Temple's bound for the bare nuclei of PH₄⁺ with one electron, PH₄¹⁸⁺

Nucleus 1 (charge 15) is at the origin; nuclei 2–5 (charge 1) are 2.65 from the origin along (1,1,1), (1,−1,−1), (−1,1,−1) and (−1,−1,1). They are held fixed. An electron in ℝ³, at distances r₁, …, r₅ from them, has H = −½Δ − 15/r₁ − 1/r₂ − 1/r₃ − 1/r₄ − 1/r₅ in atomic units. We enclose its ground energy E from a trial function's mean ⟨H⟩ and variance σ².

Bounds are rounded outwards (lower ones down, upper ones up), and gaps come from the printed numbers. Each basis's ⟨H⟩ and Eckart's numerator are rounded up, and ρ and Eckart's denominator down.

The point group Td makes the sites within {2–5} equivalent. The distances, which the sums use unrounded, are
site | to 1 | to 2 | to 3 | to 4 | to 5 | others' charge/distance, summed | ⟨H⟩ in its 1s orbital
1 | 0 | 2.65 | 2.65 | 2.65 | 2.65 | 1.51 | −114
2 | 2.65 | 0 | 4.33 | 4.33 | 4.33 | 6.35 | −6.75

The ground state has no node, so the group leaves it unchanged, and all trial functions below are invariant too. If ρ is at most the next level of that symmetry, then ⟨(H−E)(H−ρ)⟩ ≥ 0, so E ≥ ⟨H⟩ − σ²/(ρ − ⟨H⟩) once ⟨H⟩ < ρ. Birman–Schwinger with N Sturmian shells on each of the 5 sites and a bounded tail certifies these floors under the first three such levels:
N | lowest | second | third | time
2 | −134 | −39.1 | −24.6 | 10 ms
4 | −125 | −34.5 | −16.9 | 10 ms
6 | −122 | −32.6 | −15.6 | 10 ms
8 | −120 | −31.6 | −15.0 | 20 ms
12 | −118 | −30.6 | −14.5 | 70 ms
20 | −115.4 | −30.11 | −14.25 | 0.8 s
So take ρ = −30.2.

As a first trial function u, add up
3e^(−25r₁²) + 10e^(−120r₁²) + 7e^(−800r₁²).
With T = −½Δ and V = T − H, normalized u has ⟨T⟩ = 111.9, ⟨V⟩ = 224.9, ‖Tu‖² = 46730, 2⟨Tu,Vu⟩ = 118962 and ⟨V²⟩ = 96211. So ⟨H⟩ is in [−113.1, −113.0] and σ² = ‖Hu‖² − ⟨H⟩² ≈ 46730 − 118962 + 96211 − 12772, from unrounded integrals, is at most 11207, which gives E ≥ −113.1 − 11207/82.8 ≥ −249.

Now give each site Gaussians with exponents 6×2.5ʲ, j = 0–31 for s, 1–10 for p, 1–6 for d and 2–4 for f, and keep their combinations of that symmetry; the interval integrals take 1.2 s. Temple uses the Ritz vector, and Lehmann's bound is Temple's maximized over the basis, which grows in j or in angular momentum, whichever gives the smaller σ². The split is the percentage of σ² within 0.008 of a site, from 0.008 to 0.08, and beyond 0.08 (uncertified).
basis | size | ⟨H⟩ | σ² ≤ | split | Temple | Lehmann | its gap/(−E)
s, j≤3 | 8 | −104.9 | 13068 | 41/52/7 | −280 | −121 | 14%
s, j≤6 | 14 | −113.75 | 8891 | 88/12/<1 | −220.2 | −120.5 | 5.9%
s, j≤10 | 22 | −114.00 | 1749 | 100/<1/<1 | −134.9 | −119.2 | 4.6%
s, j≤15 | 32 | −114.00 | 184 | 100/<1/<1 | −116.2 | −115.7 | 1.5%
s, j≤20 | 42 | −114.009 | 18.7 | 99/<1/1 | −114.24 | −114.23 | 0.19%
s, j≤25 | 52 | −114.0092 | 2.02 | 93/1/6 | −114.034 | −114.033 | 0.021%
s, j≤31 | 64 | −114.00921 | 0.261 | 47/8/45 | −114.0124 | −114.0123 | 0.0027%
sp, j≤31 | 74 | −114.00921 | 0.261 | 47/8/45 | −114.0124 | −114.0123 | 0.0027%
spd, j≤31 | 80 | −114.00921 | 0.261 | 47/8/45 | −114.0124 | −114.0123 | 0.0027%
spdf, j≤31 | 89 | −114.00921 | 0.261 | 47/8/45 | −114.0124 | −114.0123 | 0.0027%
In the last row Temple's bound is 0.261/83.8 ≈ 0.0031 under ⟨H⟩, and beats the Sturmian floor −115.4.

Raising the top exponent from 5.6×10⁶ to 5.5×10⁸ divides σ² by 9.8 and lifts Temple's bound by 2.0, while the unrounded ⟨H⟩ moves by 1×10⁻⁶. In the row s, j≤3, Lehmann's vector cuts Temple's error, measured from −114.00921, 24-fold although only 15% of it is the wanted state; 85% is the last row's second Ritz state, at −29.4.

Leaving out some of the 89 functions moves the two unrounded bounds as follows:
left out | ⟨H⟩ rises by | Lehmann falls by
j>10 | 0.0012 | 5.1
exponents up to 15 | 0.37 | 0.11
p | <10⁻⁸ | <10⁻⁸
d | <10⁻⁸ | <10⁻⁸
f | <10⁻⁸ | <10⁻⁸
those on {1} | 112 | no bound is left
those on {2–5} | <10⁻⁸ | <10⁻⁸

With ρ = −39.1 from N = 2, Temple's last gap would be 0.0035 in place of 0.0031. Lehmann's method with two levels under ρ = −14.3 gives E ≥ −114.0118. Its floor for the second level of this symmetry, with the second Ritz value, puts that level in [−29.71, −29.35], which is [84.29, 84.67] above E. By Eckart's inequality, at most (⟨H⟩ − E)/(ρ − E) ≤ 0.0026/83.8 ≤ 3.2×10⁻⁵ of the last Ritz vector's squared norm lies outside the true state. Altogether −114.0118 ≤ E ≤ −114.00921.